# Superexchange as a rigorous lower bound: 3 electrons in 3 orbitals of CuH₂ with its Cu–H2 and Cu–H3 bonds stretched to 2.45 Å

CuH₂, bent to 120°, with its Cu–H2 and Cu–H3 bonds stretched from 1.51 to 2.45 Å. We keep 3 electrons in 3 atom-centred combinations of ROHF/def2-SVP orbitals of the doublet, and freeze the other 28. They are 1 = s(Cu), 2 = s(H2), 3 = s(H3). Only the Coulomb integrals (pp|qq) are kept, and the mean field of the others is included in h.

H = Σ h_pq E_pq + ½ Σ (pq|rs) (E_pq E_rs − δ_qr E_ps), where E_pq = a†_p↑ a_q↑ + a†_p↓ a_q↓. It is defined by these rounded integrals, in units of 10 millihartree, with h_pq = h_qp and (pq|rs) = (qp|rs) = (rs|pq). Any others are zero.
h11 = −63, h22 = −84, h33 = −84, h12 = −6, h13 = −6, h23 = 2
(11|11) = 29, (11|22) = 21, (11|33) = 21, (22|22) = 58, (22|33) = 13, (33|33) = 58

Proved bounds are rounded outwards, and the gaps between them come from the printed numbers. Means, estimates and other approximate numbers below are rounded one at a time, so a list of them can miss its exact total in the last digit, and one that shows as zero may just be small. The bounds and gains that are used to compare choices come from unrounded coefficients, so a proof with rounded ones can differ from them. Choices that are combined are tuned again together, so their gains do not simply add.

The aim is to bound the lowest energy E of 3 electrons from below, starting from the limit of weak hopping. Write n_p = E_pp, T_pq = E_pq + E_qp and S_p for the spin in orbital p, with numbers in place of subscripts, as in T12.

## Charges, spins and hops

H = D − 6 T12 − 6 T13 + 2 T23,
where D depends only on the occupations. It is Σ h_pp n_p, plus (pp|pp) for each doubly occupied orbital, plus (pp|qq) n_p n_q for each p < q.

Writing the occupations of orbitals 1 to 3 in a row, D is lowest for 111, where it is −176. If the hops t T_pq between two singly occupied orbitals lead to occupations that are higher by Δ and Δ′, second-order perturbation theory lowers their singlet by J ≈ 2t²/Δ + 2t²/Δ′. That is Anderson's superexchange, which is an estimate and not a bound.

| hop | t | rise in D | estimated J |
| --- | --- | --- | --- |
| T12 | −6 | 37 (to 201), 8 (to 021) | 10.95 |
| T13 | −6 | 37 (to 210), 8 (to 012) | 10.95 |
| T23 | 2 | 45 (to 120), 45 (to 102) | 0.36 |

## A trial state

H is small enough to diagonalize numerically, so we use the ground state to choose the total spin and up to six ways to pair the spins. Start from a spin state Φ with the occupations 111, creating the electrons in the order of their orbitals. A bracket [pq] means that the spins of p and q are ↑↓ − ↓↑, and any other lone spin is up. Then mix in the hops, with amplitudes that are tuned between 0 and twice the estimate −t/Δ, and rounded:
Φ = [12] + [13]
X = 0.17 E12 + 0.42 E21 + 0.17 E13 + 0.42 E31 − 0.05 E23 − 0.05 E32
ψ = (1 + X + X²/2) Φ
Summing exactly over its determinants gives, for the main couplings and hops,
⟨S1·S2⟩ ≈ −0.35, ⟨S1·S3⟩ ≈ −0.35
⟨T12⟩ ≈ 1.08, ⟨T13⟩ ≈ 1.08, ⟨T23⟩ ≈ 0.20
The hops contribute −12.57 to its energy and the rest of H −172.12, both rounded up, so E ≤ −184.69.

## Completing the square on each hop

When orbitals p and q hold two electrons, T_pq connects only their singlet |s⟩ to |20⟩ and |02⟩, each with the amplitude √2. For any α, α′ > 0 take the vectors x = α|20⟩ + √2 t|s⟩ and y = α′|02⟩ + √2 t|s⟩. The nonnegative operator xx†/α + yy†/α′ is then that part of t T_pq, plus α|20⟩⟨20| + α′|02⟩⟨02| + J|s⟩⟨s|. When they hold one or three electrons, T_pq has the eigenvalues ±1, so t T_pq + |t| ≥ 0. Altogether,
t T_pq ≥ −F(n_p, n_q) − J |s⟩⟨s|, with J = 2t²/α + 2t²/α′,
where F(2, 0) = α, F(0, 2) = α′, F = |t| when n_p + n_q is odd, and F = 0 otherwise. On singly occupied orbitals |s⟩⟨s| = ¼ − S_p·S_q.

A larger α gives a smaller J, but it is taken from the energy of the ionic occupations, which mustn't sink below the rest. So α can be about Δ, less |t| for each other hop that the transfer leaves with an odd number of electrons, plus the spin energy that the transfer destroys. Occupations with two transfers limit the sum of two α, and at a fixed sum, Σ t²/α is least with each α in proportion to |t|. These values were tuned numerically, and each J is rounded up. To allow for rounding, the tuning for a proof keeps 1.5 millihartree to spare on all the occupations but those of Φ.

| hop | Σ of the sizes of the other hops at its ends | α | α′ | J |
| --- | --- | --- | --- | --- |
| T12 | 8 | 40 | 11 | 8.35 |
| T13 | 8 | 40 | 11 | 8.35 |
| T23 | 12 | 2.8 | 2.8 | 5.72 |

Now H is at least D − Σ F plus spin terms. These are −J/4 for each hop whose orbitals are both singly occupied, and the Heisenberg model
8.35 S1·S2 + 8.35 S1·S3 + 5.72 S2·S3

## Bounding the spins

Each S_p·S_q lies between −¾ and ¼, which gives about −16.82. But a spin can't satisfy all its couplings at once, so split the model into clusters and bound each whole. Three spins with the couplings a, b and c have their lowest doublet at −(a + b + c)/4 − ½ √(a² + b² + c² − ab − bc − ca), because adding (a + b + c)/4 leaves an operator whose square is constant on doublets.

- 8.35 S1·S2 + 8.35 S1·S3 + 5.72 S2·S3 has a, b, c = 8.35, 8.35, 5.72, so the lowest doublet is near −6.92 and the state with all spins up near 5.61. It is at least −6.92.

With −J/4 for each hop between lone spins, summed and rounded down, the spin terms in 111 are at least −6.92 − 5.61 = −12.53.

## Checking the occupations

An empty or doubly occupied orbital has no spin, so it drops out of its clusters, and what is left of each is bounded in the same way, rounding down. What remains is a classical problem: to find the lowest total among the 7 ways to occupy the orbitals. The closest contenders are these.

| occupations | D − D(111) | Σ F | spin terms, at least | total |
| --- | --- | --- | --- | --- |
| 111 | 0 | 0 | −12.53 | −12.53 |
| 021 and one more with the same numbers | 8 | 19 | 0 | −11 |
| 210 and one more with the same numbers | 37 | 48 | 0 | −11 |
| 120 and one more with the same numbers | 45 | 14.8 | 0 | 30.2 |

Hence E ≥ −176 − 12.53 = −188.53.

The lower bound is at most 3.84 below the upper bound. Evaluating each nonnegative part in ψ shows where that slack lies.

| part | slack |
| --- | --- |
| the squares for T12 | 1.05 |
| the squares for T13 | 1.05 |
| the squares for T23 | 0.99 |
| the bounds on the spin terms | 0.00 |
| occupations whose total isn't the lowest | 0.75 |

## Result

So −188.53 ≤ E ≤ −184.69 is proved for this Hamiltonian. The window is 3.84 wide (about 38 millihartree). Diagonalizing in floating point gives E ≈ −184.69, which isn't part of the proof.

# The same method for 3 electrons in 3 orbitals of CuH₂ with its Cu–H2 and Cu–H3 bonds stretched to 2.90 Å

CuH₂, bent to 120°, with its Cu–H2 and Cu–H3 bonds stretched from 1.51 to 2.90 Å. We keep 3 electrons in 3 atom-centred combinations of ROHF/def2-SVP orbitals of the doublet, and freeze the other 28. They are 1 = s(Cu), 2 = s(H2), 3 = s(H3). Only the Coulomb integrals (pp|qq) are kept, and the mean field of the others is included in h.

H = Σ h_pq E_pq + ½ Σ (pq|rs) (E_pq E_rs − δ_qr E_ps), where E_pq = a†_p↑ a_q↑ + a†_p↓ a_q↓. It is defined by these rounded integrals, in units of 10 millihartree, with h_pq = h_qp and (pq|rs) = (qp|rs) = (rs|pq). Any others are zero.
h11 = −58, h22 = −79, h33 = −79, h12 = −4, h13 = −4, h23 = 1
(11|11) = 28, (11|22) = 18, (11|33) = 18, (22|22) = 56, (22|33) = 11, (33|33) = 56

The aim is to bound the lowest energy E of 3 electrons from below, starting from the limit of weak hopping.

## Charges, spins and hops

H = D − 4 T12 − 4 T13 + T23,
where D depends only on the occupations. It is Σ h_pp n_p, plus (pp|pp) for each doubly occupied orbital, plus (pp|qq) n_p n_q for each p < q.

Writing the occupations of orbitals 1 to 3 in a row, D is lowest for 111, where it is −169.

| hop | t | rise in D | estimated J |
| --- | --- | --- | --- |
| T12 | −4 | 38 (to 201), 10 (to 021) | 4.04 |
| T13 | −4 | 38 (to 210), 10 (to 012) | 4.04 |
| T23 | 1 | 45 (to 120), 45 (to 102) | 0.09 |

## A trial state

H is small enough to diagonalize numerically, so we use the ground state to choose the total spin and up to six ways to pair the spins. Start from a spin state Φ with the occupations 111, creating the electrons in the order of their orbitals. A bracket [pq] means that the spins of p and q are ↑↓ − ↓↑, and any other lone spin is up. Then mix in the hops, with amplitudes that are tuned between 0 and twice the estimate −t/Δ, and rounded:
Φ = [12] + [13]
X = 0.11 E12 + 0.3 E21 + 0.11 E13 + 0.3 E31 − 0.03 E23 − 0.03 E32
ψ = (1 + X + X²/2) Φ
Summing exactly over its determinants gives, for the main couplings and hops,
⟨S1·S2⟩ ≈ −0.40, ⟨S1·S3⟩ ≈ −0.40
⟨T12⟩ ≈ 0.92, ⟨T13⟩ ≈ 0.92
The hops contribute −7.174 to its energy and the rest of H −166.227, both rounded up, so E ≤ −173.40.

## Completing the square on each hop

These values were tuned numerically, and each J is rounded up.

| hop | Σ of the sizes of the other hops at its ends | α | α′ | J |
| --- | --- | --- | --- | --- |
| T12 | 5 | 38 | 10 | 4.05 |
| T13 | 5 | 38 | 10 | 4.05 |
| T23 | 8 | 1.4 | 1.4 | 2.86 |

Now H is at least D − Σ F plus spin terms. These are −J/4 for each hop whose orbitals are both singly occupied, and the Heisenberg model
4.05 S1·S2 + 4.05 S1·S3 + 2.86 S2·S3

## Bounding the spins

Each S_p·S_q lies between −¾ and ¼, which gives about −8.22. But a spin can't satisfy all its couplings at once, so split the model into clusters and bound each whole.

- 4.05 S1·S2 + 4.05 S1·S3 + 2.86 S2·S3 has a, b, c = 4.05, 4.05, 2.86, so the lowest doublet is near −3.33 and the state with all spins up near 2.74. It is at least −3.34.

With −J/4 for each hop between lone spins, summed and rounded down, the spin terms in 111 are at least −3.34 − 2.74 = −6.08.

## Checking the occupations

What remains is a classical problem: to find the lowest total among the 7 ways to occupy the orbitals. The closest contenders are these.

| occupations | D − D(111) | Σ F | spin terms, at least | total |
| --- | --- | --- | --- | --- |
| 111 | 0 | 0 | −6.08 | −6.08 |
| 021 and one more with the same numbers | 10 | 15 | 0 | −5 |
| 210 and one more with the same numbers | 38 | 43 | 0 | −5 |
| 120 and one more with the same numbers | 45 | 9.4 | 0 | 35.6 |

Hence E ≥ −169 − 6.08 = −175.08.

The lower bound is at most 1.68 below the upper bound.

| part | slack |
| --- | --- |
| the squares for T12 | 0.51 |
| the squares for T13 | 0.51 |
| the squares for T23 | 0.35 |
| the bounds on the spin terms | 0.00 |
| occupations whose total isn't the lowest | 0.30 |
| rounding of the total and of the rows above | 0.01 |

## Result

So −175.08 ≤ E ≤ −173.40 is proved for this Hamiltonian. The window is 1.68 wide (about 17 millihartree). Diagonalizing in floating point gives E ≈ −173.40, which isn't part of the proof.

# The same method for 3 electrons in 3 orbitals of CuH₂ with its Cu–H2 and Cu–H3 bonds stretched to 3.50 Å

CuH₂, bent to 120°, with its Cu–H2 and Cu–H3 bonds stretched from 1.51 to 3.50 Å. We keep 3 electrons in 3 atom-centred combinations of ROHF/def2-SVP orbitals of the doublet, and freeze the other 28. They are 1 = s(Cu), 2 = s(H2), 3 = s(H3). Only the Coulomb integrals (pp|qq) are kept, and the mean field of the others is included in h.

H = Σ h_pq E_pq + ½ Σ (pq|rs) (E_pq E_rs − δ_qr E_ps), where E_pq = a†_p↑ a_q↑ + a†_p↓ a_q↓. It is defined by these rounded integrals, in units of 10 millihartree, with h_pq = h_qp and (pq|rs) = (qp|rs) = (rs|pq). Any others are zero.
h11 = −53, h22 = −74, h33 = −74, h12 = −3, h13 = −3, h23 = 1
(11|11) = 28, (11|22) = 15, (11|33) = 15, (22|22) = 55, (22|33) = 9, (33|33) = 55

The aim is to bound the lowest energy E of 3 electrons from below, starting from the limit of weak hopping.

## Charges, spins and hops

H = D − 3 T12 − 3 T13 + T23,
where D depends only on the occupations. It is Σ h_pp n_p, plus (pp|pp) for each doubly occupied orbital, plus (pp|qq) n_p n_q for each p < q.

Writing the occupations of orbitals 1 to 3 in a row, D is lowest for 111, where it is −162.

| hop | t | rise in D | estimated J |
| --- | --- | --- | --- |
| T12 | −3 | 40 (to 201), 13 (to 021) | 1.83 |
| T13 | −3 | 40 (to 210), 13 (to 012) | 1.83 |
| T23 | 1 | 46 (to 120), 46 (to 102) | 0.09 |

## A trial state

H is small enough to diagonalize numerically, so we use the ground state to choose the total spin and up to six ways to pair the spins. Start from a spin state Φ with the occupations 111, creating the electrons in the order of their orbitals. A bracket [pq] means that the spins of p and q are ↑↓ − ↓↑, and any other lone spin is up. Then mix in the hops, with amplitudes that are tuned between 0 and twice the estimate −t/Δ, and rounded:
Φ = [12] + [13]
X = 0.08 E12 + 0.2 E21 + 0.08 E13 + 0.2 E31 − 0.02 E23 − 0.02 E32
ψ = (1 + X + X²/2) Φ
Summing exactly over its determinants gives, for the main couplings and hops,
⟨S1·S2⟩ ≈ −0.44, ⟨S1·S3⟩ ≈ −0.44
⟨T12⟩ ≈ 0.72, ⟨T13⟩ ≈ 0.72, ⟨T23⟩ ≈ 0.08
The hops contribute −4.2398 to its energy and the rest of H −160.1009, both rounded up, so E ≤ −164.34.

## Completing the square on each hop

These values were tuned numerically, and each J is rounded up.

| hop | Σ of the sizes of the other hops at its ends | α | α′ | J |
| --- | --- | --- | --- | --- |
| T12 | 4 | 38 | 11 | 2.12 |
| T13 | 4 | 38 | 11 | 2.12 |
| T23 | 6 | 2 | 2 | 2 |

Now H is at least D − Σ F plus spin terms. These are −J/4 for each hop whose orbitals are both singly occupied, and the Heisenberg model
2.12 S1·S2 + 2.12 S1·S3 + 2 S2·S3

## Bounding the spins

Each S_p·S_q lies between −¾ and ¼, which gives about −4.68. But a spin can't satisfy all its couplings at once, so split the model into clusters and bound each whole.

- 2.12 S1·S2 + 2.12 S1·S3 + 2 S2·S3 has a, b, c = 2.12, 2.12, 2, so the lowest doublet is near −1.62 and the state with all spins up near 1.56. It is at least −1.62.

With −J/4 for each hop between lone spins, summed and rounded down, the spin terms in 111 are at least −1.62 − 1.56 = −3.18.

## Checking the occupations

What remains is a classical problem: to find the lowest total among the 7 ways to occupy the orbitals. The closest contenders are these.

| occupations | D − D(111) | Σ F | spin terms, at least | total |
| --- | --- | --- | --- | --- |
| 111 | 0 | 0 | −3.18 | −3.18 |
| 021 and one more with the same numbers | 13 | 15 | 0 | −2 |
| 210 and one more with the same numbers | 40 | 42 | 0 | −2 |
| 120 and one more with the same numbers | 46 | 8 | 0 | 38 |

Hence E ≥ −162 − 3.18 = −165.18.

The lower bound is at most 0.84 below the upper bound.

| part | slack |
| --- | --- |
| the squares for T12 | 0.25 |
| the squares for T13 | 0.25 |
| the squares for T23 | 0.19 |
| the bounds on the spin terms | 0.00 |
| occupations whose total isn't the lowest | 0.16 |
| rounding of the total and of the rows above | −0.01 |

## Result

So −165.18 ≤ E ≤ −164.34 is proved for this Hamiltonian. The window is 0.84 wide (about 8.4 millihartree). Diagonalizing in floating point gives E ≈ −164.34, which isn't part of the proof.

# The same method for one C–H σ bond and two unpaired electrons of triplet meta-benzyne with its C5–H9 bond stretched to 1.65 Å

Triplet meta-benzyne (C₆H₄, SMILES [c]1c[c]ccc1, with its heavy atoms numbered from the left), with its C5–H9 bond stretched from 1.08 to 1.65 Å. We keep 4 electrons in 4 atom-centred combinations of ROHF/6-31G orbitals of the triplet, and freeze the other 36. They are 1 = sp(C5→H9), 2 = s(H9), 3 = sp(C1), 4 = sp(C3). Only the Coulomb integrals (pp|qq) are kept, and the mean field of the others is included in h.

H = Σ h_pq E_pq + ½ Σ (pq|rs) (E_pq E_rs − δ_qr E_ps), where E_pq = a†_p↑ a_q↑ + a†_p↓ a_q↓. It is defined by these rounded integrals, in units of 10 millihartree, with h_pq = h_qp and (pq|rs) = (qp|rs) = (rs|pq). Any others are zero.
h11 = −124, h22 = −110, h33 = −98, h44 = −98, h12 = −19, h13 = −4, h14 = −4, h34 = −4
(11|11) = 72, (11|22) = 38, (11|33) = 19, (11|44) = 19, (22|22) = 69, (22|33) = 13, (22|44) = 13, (33|33) = 61, (33|44) = 19, (44|44) = 61

The aim is to bound the lowest energy E of 4 electrons from below, starting from the limit of weak hopping.

## Charges, spins and hops

H = D − 19 T12 − 4 T13 − 4 T14 − 4 T34,
where D depends only on the occupations. It is Σ h_pp n_p, plus (pp|pp) for each doubly occupied orbital, plus (pp|qq) n_p n_q for each p < q.

Writing the occupations of orbitals 1 to 4 in a row, D is lowest for 1111, where it is −309.

| hop | t | rise in D | estimated J |
| --- | --- | --- | --- |
| T12 | −19 | 32 (to 2011), 33 (to 0211) | 44.44 |
| T13 | −4 | 52 (to 2101), 43 (to 0121) | 1.36 |
| T14 | −4 | 52 (to 2110), 43 (to 0112) | 1.36 |
| T34 | −4 | 42 (to 1120), 42 (to 1102) | 1.52 |

## A trial state

H is small enough to diagonalize numerically, so we use the ground state to choose the total spin and up to six ways to pair the spins. Start from a spin state Φ with the occupations 1111, creating the electrons in the order of their orbitals. A bracket [pq] means that the spins of p and q are ↑↓ − ↓↑. Then mix in the hops, with amplitudes that are tuned between 0 and twice the estimate −t/Δ, and rounded:
Φ = [12][34]
X = 0.47 E12 + 0.46 E21 + 0.1 E13 + 0.09 E31 + 0.1 E14 + 0.09 E41 + 0.11 E34 + 0.11 E43
ψ = (1 + X + X²/2) Φ
Summing exactly over its determinants gives, for the main couplings and hops,
⟨S1·S2⟩ ≈ −0.53
⟨T12⟩ ≈ 1.81
The hops contribute −38.018 to its energy and the rest of H −297.929, both rounded up, so E ≤ −335.94.

## Completing the square on each hop

These values were tuned numerically, and each J is rounded up.

| hop | Σ of the sizes of the other hops at its ends | α | α′ | J |
| --- | --- | --- | --- | --- |
| T12 | 8 | 52 | 53 | 27.51 |
| T13 | 27 | 19 | 19 | 3.37 |
| T14 | 27 | 19 | 19 | 3.37 |
| T34 | 8 | 32 | 32 | 2 |

Now H is at least D − Σ F plus spin terms. These are −J/4 for each hop whose orbitals are both singly occupied, and the Heisenberg model
27.51 S1·S2 + 3.37 S1·S3 + 3.37 S1·S4 + 2 S3·S4

## Bounding the spins

Each S_p·S_q lies between −¾ and ¼, which gives about −27.19. But a spin can't satisfy all its couplings at once, so split the model into clusters and bound each whole. The formula for three spins also gives the lowest singlet of four spins, with a, b, c = J12 + J34, J13 + J24, J14 + J23 in terms of their couplings. Every level of four spins that isn't a singlet appears among the four states with one spin down.

- 27.51 S1·S2 + 3.37 S1·S3 + 3.37 S1·S4 + 2 S3·S4 has a, b, c = 29.51, 3.37, 3.37, so the lowest singlet is near −22.13, the lowest state with one spin down near −20.35 and the state with all spins up near 9.06. It is at least −22.14.

With −J/4 for each hop between lone spins, summed and rounded down, the spin terms in 1111 are at least −22.14 − 9.07 = −31.21.

## Checking the occupations

What remains is a classical problem: to find the lowest total among the 19 ways to occupy the orbitals. The closest contenders are these.

| occupations | D − D(1111) | Σ F | spin terms, at least | total |
| --- | --- | --- | --- | --- |
| 1111 | 0 | 0 | −31.21 | −31.21 |
| 2011 | 32 | 60 | −2 | −30 |
| 0211 | 33 | 61 | −2 | −30 |
| 2020 and one more with the same numbers | 74 | 103 | 0 | −29 |
| 0220 and one more with the same numbers | 75 | 104 | 0 | −29 |

The other 12 have totals of at least −25.52. Hence E ≥ −309 − 31.21 = −340.21.

The lower bound is at most 4.27 below the upper bound.

| part | slack |
| --- | --- |
| the squares for T12 | 0.34 |
| the squares for the weaker hops | 3.10 |
| the bounds on the spin terms | 0.01 |
| occupations whose total isn't the lowest | 0.81 |
| rounding of the total and of the rows above | 0.01 |

## Letting α depend on the other orbitals

A transfer can cost much less once other electrons have moved, and a single α has to respect the cheapest case. The least rise in D for each of the main hops between lone spins, first from 1111 and then from any occupations with one electron at each of its ends, is: T12, 32 and 32; T13, 43 and 18; T14, 43 and 18; T34, 42 and 42.

The other orbitals' occupations commute with T_pq, so its squares may depend on them. When they differ from those in 1111, use other values β and β′ in place of α and α′. The singlet then costs 2t²/β + 2t²/β′, and any excess over J, rounded up, becomes F(1, 1).

With everything optimized again and nothing rounded, the bound would be about −339.73 without any β. From there, using β for one hop would gain (computed, not proved): T12, 0.31; T13, 0.36; T14, 0.36; T34, 0.27. Doing it for all of these would gain 0.87. A hop can help with others though not alone, so start from all of them, and leave out each in turn, smallest gain first, if nine tenths of that total remains. Do it for T13 and T14.

| hop | α | α′ | J | β, β′ and F(1, 1) |
| --- | --- | --- | --- | --- |
| T12 | 52 | 53 | 27.51 | none |
| T13 | 54 | 45 | 1.31 | 8, 8, 6.69 |
| T14 | 54 | 45 | 1.31 | 8, 8, 6.69 |
| T34 | 36 | 36 | 1.78 | none |

The clusters become
- 27.51 S1·S2 + 1.31 S1·S3 + 1.31 S1·S4 + 1.78 S3·S4 has a, b, c = 29.29, 1.31, 1.31, so the lowest singlet is near −21.97, the lowest state with one spin down near −20.22 and the state with all spins up near 7.98. It is at least −21.97.

With −J/4 for each hop between lone spins, summed and rounded down, the spin terms in 1111 are at least −21.97 − 7.98 = −29.95.

| occupations | D − D(1111) | Σ F | spin terms, at least | total |
| --- | --- | --- | --- | --- |
| 1111 | 0 | 0 | −29.95 | −29.95 |
| 2011 | 32 | 60 | −1.79 | −29.79 |
| 0211 | 33 | 61 | −1.79 | −29.79 |
| 1120 and one more with the same numbers | 42 | 44 | −27.52 | −29.52 |
| 0121 and one more with the same numbers | 43 | 72 | 0 | −29 |
| 2110 and one more with the same numbers | 52 | 81 | 0 | −29 |

The other 10 have totals of at least −22. Hence E ≥ −309 − 29.95 = −338.95.

The lower bound is at most 3.01 below the upper bound.

| part | slack |
| --- | --- |
| the squares for T12 | 0.34 |
| the squares for the weaker hops | 2.36 |
| the bounds on the spin terms | 0.01 |
| occupations whose total isn't the lowest | 0.30 |

## Result

So −338.95 ≤ E ≤ −335.94 is proved for this Hamiltonian. The window is 3.01 wide (about 30 millihartree). Diagonalizing in floating point gives E ≈ −336.10, which isn't part of the proof.

# The same method for one C–H σ bond and two unpaired electrons of triplet meta-benzyne with its C5–H9 bond stretched to 2.30 Å

Triplet meta-benzyne (C₆H₄, SMILES [c]1c[c]ccc1, with its heavy atoms numbered from the left), with its C5–H9 bond stretched from 1.08 to 2.30 Å. We keep 4 electrons in 4 atom-centred combinations of ROHF/6-31G orbitals of the triplet, and freeze the other 36. They are 1 = sp(C5→H9), 2 = s(H9), 3 = sp(C1), 4 = sp(C3). Only the Coulomb integrals (pp|qq) are kept, and the mean field of the others is included in h.

H = Σ h_pq E_pq + ½ Σ (pq|rs) (E_pq E_rs − δ_qr E_ps), where E_pq = a†_p↑ a_q↑ + a†_p↓ a_q↓. It is defined by these rounded integrals, in units of 10 millihartree, with h_pq = h_qp and (pq|rs) = (qp|rs) = (rs|pq). Any others are zero.
h11 = −110, h22 = −98, h33 = −97, h44 = −97, h12 = −10, h13 = −4, h14 = −4, h34 = −4
(11|11) = 65, (11|22) = 28, (11|33) = 19, (11|44) = 19, (22|22) = 62, (22|33) = 12, (22|44) = 12, (33|33) = 61, (33|44) = 19, (44|44) = 61

The aim is to bound the lowest energy E of 4 electrons from below, starting from the limit of weak hopping.

## Charges, spins and hops

H = D − 10 T12 − 4 T13 − 4 T14 − 4 T34,
where D depends only on the occupations. It is Σ h_pp n_p, plus (pp|pp) for each doubly occupied orbital, plus (pp|qq) n_p n_q for each p < q.

Writing the occupations of orbitals 1 to 4 in a row, D is lowest for 1111, where it is −293.

| hop | t | rise in D | estimated J |
| --- | --- | --- | --- |
| T12 | −10 | 39 (to 2011), 32 (to 0211) | 11.38 |
| T13 | −4 | 49 (to 2101), 39 (to 0121) | 1.47 |
| T14 | −4 | 49 (to 2110), 39 (to 0112) | 1.47 |
| T34 | −4 | 42 (to 1120), 42 (to 1102) | 1.52 |

## A trial state

H is small enough to diagonalize numerically, so we use the ground state to choose the total spin and up to six ways to pair the spins. Start from a spin state Φ with the occupations 1111, creating the electrons in the order of their orbitals. A bracket [pq] means that the spins of p and q are ↑↓ − ↓↑. Then mix in the hops, with amplitudes that are tuned between 0 and twice the estimate −t/Δ, and rounded:
Φ = [12][34]
X = 0.24 E12 + 0.29 E21 + 0.1 E13 + 0.09 E31 + 0.1 E14 + 0.09 E41 + 0.1 E34 + 0.1 E43
ψ = (1 + X + X²/2) Φ
Summing exactly over its determinants gives, for the main couplings and hops,
⟨S1·S2⟩ ≈ −0.61, ⟨S1·S3⟩ ≈ 0.00, ⟨S1·S4⟩ ≈ 0.00, ⟨S3·S4⟩ ≈ −0.72
⟨T12⟩ ≈ 1.50, ⟨T13⟩ ≈ 0.16, ⟨T14⟩ ≈ 0.16, ⟨T34⟩ ≈ 0.68
The hops contribute −18.957 to its energy and the rest of H −285.187, both rounded up, so E ≤ −304.14.

## Completing the square on each hop

These values were tuned numerically, and each J is rounded up.

| hop | Σ of the sizes of the other hops at its ends | α | α′ | J |
| --- | --- | --- | --- | --- |
| T12 | 8 | 42 | 35 | 10.48 |
| T13 | 18 | 20 | 20 | 3.2 |
| T14 | 18 | 20 | 20 | 3.2 |
| T34 | 8 | 31 | 31 | 2.07 |

Now H is at least D − Σ F plus spin terms. These are −J/4 for each hop whose orbitals are both singly occupied, and the Heisenberg model
10.48 S1·S2 + 3.2 S1·S3 + 3.2 S1·S4 + 2.07 S3·S4

## Bounding the spins

Each S_p·S_q lies between −¾ and ¼, which gives about −14.21. But a spin can't satisfy all its couplings at once, so split the model into clusters and bound each whole.

- 10.48 S1·S2 + 3.2 S1·S3 + 3.2 S1·S4 + 2.07 S3·S4 has a, b, c = 12.55, 3.2, 3.2, so the lowest singlet is near −9.41, the lowest state with one spin down near −7.89 and the state with all spins up near 4.74. It is at least −9.42.

With −J/4 for each hop between lone spins, summed and rounded down, the spin terms in 1111 are at least −9.42 − 4.74 = −14.16.

## Checking the occupations

What remains is a classical problem: to find the lowest total among the 19 ways to occupy the orbitals. The closest contenders are these.

| occupations | D − D(1111) | Σ F | spin terms, at least | total |
| --- | --- | --- | --- | --- |
| 1111 | 0 | 0 | −14.16 | −14.16 |
| 0211 | 32 | 43 | −2.08 | −13.08 |
| 2011 | 39 | 50 | −2.08 | −13.08 |
| 0220 and one more with the same numbers | 74 | 86 | 0 | −12 |
| 2020 and one more with the same numbers | 81 | 93 | 0 | −12 |

The other 12 have totals of at least −7.48. Hence E ≥ −293 − 14.16 = −307.16.

The lower bound is at most 3.02 below the upper bound.

| part | slack |
| --- | --- |
| the squares for T12 | 0.19 |
| the squares for T13 | 0.95 |
| the squares for T14 | 0.95 |
| the squares for T34 | 0.24 |
| the bounds on the spin terms | 0.01 |
| occupations whose total isn't the lowest | 0.67 |
| rounding of the total and of the rows above | 0.01 |

## Letting α depend on the other orbitals

The least rise in D for each of the main hops between lone spins, first from 1111 and then from any occupations with one electron at each of its ends, is: T12, 32 and 32; T13, 39 and 23; T14, 39 and 23; T34, 42 and 42.

The other orbitals' occupations commute with T_pq, so its squares may depend on them. When they differ from those in 1111, use other values β and β′ in place of α and α′.

With everything optimized again and nothing rounded, the bound would be about −306.85 without any β. From there, using β for one hop would gain (computed, not proved): T12, 0.49; T13, 0.29; T14, 0.29; T34, 0.45. Doing it for all of these would gain 0.85. A hop can help with others though not alone, so start from all of them, and leave out each in turn, smallest gain first, if nine tenths of that total remains. Do it for T13 and T14.

| hop | α | α′ | J | β, β′ and F(1, 1) |
| --- | --- | --- | --- | --- |
| T12 | 42 | 35 | 10.48 | none |
| T13 | 43 | 33 | 1.72 | 8, 8, 6.28 |
| T14 | 43 | 33 | 1.72 | 8, 8, 6.28 |
| T34 | 36 | 36 | 1.78 | none |

The clusters become
- 10.48 S1·S2 + 1.72 S1·S3 + 1.72 S1·S4 + 1.78 S3·S4 has a, b, c = 12.26, 1.72, 1.72, so the lowest singlet is near −9.20, the lowest state with one spin down near −7.57 and the state with all spins up near 3.93. It is at least −9.2.

With −J/4 for each hop between lone spins, summed and rounded down, the spin terms in 1111 are at least −9.2 − 3.93 = −13.13.

| occupations | D − D(1111) | Σ F | spin terms, at least | total |
| --- | --- | --- | --- | --- |
| 1111 | 0 | 0 | −13.13 | −13.13 |
| 0211 | 32 | 43 | −1.79 | −12.79 |
| 2011 | 39 | 50 | −1.79 | −12.79 |
| 0121 and one more with the same numbers | 39 | 51 | 0 | −12 |
| 1120 and one more with the same numbers | 42 | 44 | −10.48 | −12.48 |
| 2110 and one more with the same numbers | 49 | 61 | 0 | −12 |

The other 10 have totals of at least −5. Hence E ≥ −293 − 13.13 = −306.13.

The lower bound is at most 1.99 below the upper bound.

| part | slack |
| --- | --- |
| the squares for T12 | 0.19 |
| the squares for T13 | 0.74 |
| the squares for T14 | 0.74 |
| the squares for T34 | 0.11 |
| the bounds on the spin terms | 0.01 |
| occupations whose total isn't the lowest | 0.20 |

## Result

So −306.13 ≤ E ≤ −304.14 is proved for this Hamiltonian. The window is 1.99 wide (about 20 millihartree). Diagonalizing in floating point gives E ≈ −304.18, which isn't part of the proof.